Ground-state positivity for the XY model on a graph of five sites and five bonds

Each site has a spin ½ with Pauli matrices X, Y, Z, and a string is a product of these. Without a trial state, bound ⟨O⟩ from below in every ground state, for
  H = −3X₁X₂ − 3X₂X₃ − 3X₂X₄ − 3X₂X₅ − 3X₄X₅ + 2Y₁Y₂ + 2Y₂Y₃ + 2Y₂Y₄ + 2Y₂Y₅ + 2Y₄Y₅
    O = −Y₂Y₃

Lower bounds are rounded down. Percentages come from the rounded numbers as printed.

No operator A can lower a ground state's energy E₀, so ⟨A†[H, A]⟩ = ⟨A†(H − E₀)A⟩ ≥ 0. Write Re for the Hermitian part. Take
  A₁ = 5X₃ + iY₂Z₃
    [H, A₁] = 6X₁Z₂Z₃ + 6Z₂Z₃X₄ + 6Z₂Z₃X₅ − 20iY₂Z₃ − 4X₃
    Re(A₁†[H, A₁]) = −40 + 6X₁X₂ + 6X₂X₄ + 6X₂X₅ − 104Y₂Y₃
Let W = 7Re(A₁†[H, A₁]), and compare it with O term by term:
operator | coefficient in W | in 728·O
Y₂Y₃ | 7·(−104) = −728 | −728
X₁X₂ | 7·6 = 42 | 0
X₂X₄ | 7·6 = 42 | 0
X₂X₅ | 7·6 = 42 | 0
1 | 7·(−40) = −280 | 0
So 728·O = W + 280 − 42X₁X₂ − 42X₂X₄ − 42X₂X₅. As ⟨W⟩ ≥ 0 and no string's mean exceeds 1 in size, ⟨O⟩ ≥ (280 − 42 − 42 − 42)/728 = 11/52 ≥ 0.2115.

Numerically (uncertified) the least mean is 0.259, of which the bound proves 82%.